Order of two Bloch levels at Γ in a simple cubic lattice with space group P23

A particle in the infinite continuum has H = −∇² + V, with

V = −C₁ − 0.2 C₂
C₁ = sin x sin y sin z
C₂ = cos(2x + y) + cos(2x − y) + cyclic

Lengths are in units of a/2π and energies of (2πħ/a)²/2m, for a cube of side a. Reciprocal vectors G = (h, j, l) have integer entries, and |G|² = h² + j² + l².

At Bloch vector k = (0, 0, 0), sector A is odd under (x, y, z) → (−x, y, −z) and (−x, −y, z). Sector B is even under (−x, −y, z) and (−z, −x, y). Bound their lowest levels, E_A and E_B, and Δ = E_B − E_A. “+ cyclic” adds the two images, under x → y → z → x, of all the terms before it in its sum.

Bounds are rounded outwards (lower ones down, upper ones up). Percentages, and bounds on Δ for this V, come from the printed numbers.

Term by term V ≥ −(1×1 + 0.2×6) = −2.2, and subdividing the cell proves V ≥ v = −1.21.

Sector A has symmetrized waves of kinetic energy 1, 2, 2, …, of which 15 are needed.

function | kinetic energy t | mean square
f₁ = sin x | 1 | 1/2
f₂ = sin x cos y | 2 | 1/4
f₃ = sin y sin z | 2 | 1/4
f₄ = cos x sin y sin z | 3 | 1/8
f₅ = sin x cos 2y | 5 | 1/4
f₆ = sin x cos 2z | 5 | 1/4
f₇ = sin y sin 2z | 5 | 1/4
f₈ = cos 2x sin y sin z | 6 | 1/8
f₉ = sin x cos 2y cos z | 6 | 1/8
f₁₀ = sin 2x cos 2z | 8 | 1/4
f₁₁ = cos 2x sin 2y sin z | 9 | 1/8
f₁₂ = sin x cos 2y cos 2z | 9 | 1/8
f₁₃ = sin 3x cos y | 10 | 1/4
f₁₄ = cos x sin y sin 3z | 11 | 1/8
f₁₅ = sin 3y sin 2z | 13 | 1/4

C₁f₁ = (1/2) f₃ − (1/2) f₈
C₂f₁ = −f₂ + 2 f₉ + f₁₀ + f₁₃
Vf₁ = 0.2 f₂ − 0.5 f₃ + 0.5 f₈ − 0.4 f₉ − 0.2 f₁₀ − 0.2 f₁₃
C₁f₃ = (1/4) f₁ − (1/4) f₅ − (1/4) f₆ + (1/4) f₁₂
C₂f₃ = −f₄ − (1/2) f₇ + f₁₁ + f₁₄ + (1/2) f₁₅
Vf₃ = −0.25 f₁ + 0.2 f₄ + 0.25 f₅ + 0.25 f₆ + 0.1 f₇ − 0.2 f₁₁ − 0.25 f₁₂ − 0.2 f₁₄ − 0.1 f₁₅

So f₁ has energy θ = 1, and squared couplings (after normalization) w₂ = 0.2²/2 = 0.02, w₃ = 0.5²/2 = 0.125, w₈ = 0.5²/4 = 0.0625, w₉ = 0.4²/4 = 0.04, w₁₀ = 0.2²/2 = 0.02 and w₁₃ = 0.2²/2 = 0.02. Orthogonal to f₁ and f₃, H ≥ t + v ≥ 2 − 1.21 = 0.79. So E = 0.682 is a lower bound if the Schur complement of H − E on f₁ and f₃ is nonnegative. Each other function lowers that by at most the product of its couplings over t + v − E, which leaves 1/2 × [[a, b], [b, c]], with
a = 0.318 − 0.02/0.108 − 0.1025/4.108 − 0.02/6.108 − 0.02/8.108 ≥ 0.1021
c = 0.659 − 0.01/1.108 − 0.0675/3.108 − 0.025625/7.108 − 0.01/9.108 − 0.005/11.108 ≥ 0.6231
b = −0.25
As a > 0 and ac ≥ b², E_A ≥ 0.682. From above, f₁ + u f₃ has energy (1 − 0.5 u + u²)/(1 + 0.5 u²), and u = 0.45 gives E_A ≤ 0.888.

Sector B starts at t = 0, 1, 2, …, of which eight are needed.

function | t | mean square
g₁ = 1 | 0 | 1
g₂ = sin x sin y sin z | 3 | 1/8
g₃ = cos 2x + cos 2y + cos 2z | 4 | 3/2
g₄ = cos(2x + y) + cos(2x − y) + cyclic | 5 | 3
g₅ = sin 2x sin y sin z + cyclic | 6 | 3/8
g₆ = cos(2x + 2y) + cos(2x − 2y) + cyclic | 8 | 3
g₇ = cos 2x cos 2y cos 2z | 12 | 1/8
g₈ = sin 3x sin 2y sin z + cyclic | 14 | 3/8

C₁g₁ = g₂
C₂g₁ = g₄
Vg₁ = −g₂ − 0.2 g₄
C₁g₂ = (1/8) g₁ − (1/8) g₃ + (1/16) g₆ − (1/8) g₇
C₂g₂ = −(1/2) g₅ + (1/2) g₈
Vg₂ = −0.125 g₁ + 0.125 g₃ + 0.1 g₅ − 0.0625 g₆ + 0.125 g₇ − 0.1 g₈

Here θ = 0, and w₂ = 1²/8 = 0.125 and w₄ = 0.2²×3 = 0.12. Keeping g₁ and g₂, with E = −0.211 below 1 − 1.21:
a = 0.211 − 0.12/4.001 ≥ 0.181
c = 0.401375 − 0.0234375/3.001 − 0.00375/5.001 − (3/256)/7.001 − (1/512)/11.001 − 0.00375/13.001 ≥ 0.3906
b = −0.125
As a > 0 and ac ≥ b², E_B ≥ −0.211. From above, g₁ + u g₂ has energy (−0.25 u + 0.375 u²)/(1 + 0.125 u²), and u = 0.33 gives E_B ≤ −0.041.

So far −1.099 ≤ Δ ≤ −0.723, which already puts B lower. Now let P project on a sector's n functions of least kinetic energy, listed above or not. Ritz's upper bound ignores the rest. Schur's lower bound keeps the couplings to them, but lowers V to −1.21 among them. Aronszajn's lowers W = V + 1.21 ≥ 0 to WP(PWP)⁻¹PW, and also bounds the second level, which Temple's inequality needs.

sector | n | Ritz (upper) | Schur | Aronszajn | Temple | (upper − best lower)/splitting | time
A | 1 | 1.00 | 0.48 | 0.56 | no bound | 48% | 4 ms
A | 4 | 0.872 | 0.835 | 0.837 | 0.684 | 3.9% | 4 ms
A | 13 | 0.868 | 0.837 | 0.838 | 0.731 | 3.3% | 3 ms
A | 29 | 0.8458 | 0.8431 | 0.8431 | 0.8251 | 0.30% | 7 ms
A | 74 | 0.843503 | 0.843488 | 0.843489 | 0.843276 | 0.0015% | 16 ms
B | 1 | 0.00 | −0.22 | −0.22 | no bound | 24% | 4 ms
B | 3 | 0.000 | −0.098 | −0.091 | −0.265 | 10% | 4 ms
B | 8 | −0.06488 | −0.06550 | −0.06548 | −0.06928 | 0.066% | 4 ms
B | 18 | −0.06527 | −0.06542 | −0.06542 | −0.06703 | 0.017% | 3 ms
B | 42 | −0.06540308 | −0.06540316 | −0.06540316 | −0.06540489 | 8.8×10⁻⁶% | 7 ms

Hence −0.90890616 ≤ Δ ≤ −0.90889208, and B is lower. Among all the levels at this k (uncertified), E_A is shared by bands 2 to 4 and E_B is band 1.

First-order perturbation theory gives Δ = −1. Second order gives 1 − 0.145/1 − 0.1025/5 − 0.02/7 − 0.02/9 ≈ 0.82942 for A, which is provably too low, by about 1.5% of |Δ|. For B it gives 0 − 0.125/3 − 0.12/5 ≈ −0.06567, which is provably too low, by about 0.029% of |Δ|.

With λV in place of V, the two unrounded second-order sums predict Δ ≈ −1 + 0.10491 λ².

λ | predicted | certified Δ
−1 | −0.895 | [−0.909, −0.908]
0.25 | −0.993 | [−0.994, −0.993]
0.5 | −0.974 | [−0.975, −0.974]
1 | −0.895 | [−0.909, −0.908]
2 | −0.580 | [−0.727, −0.726]
4 | 0.679 | [−0.398, −0.397]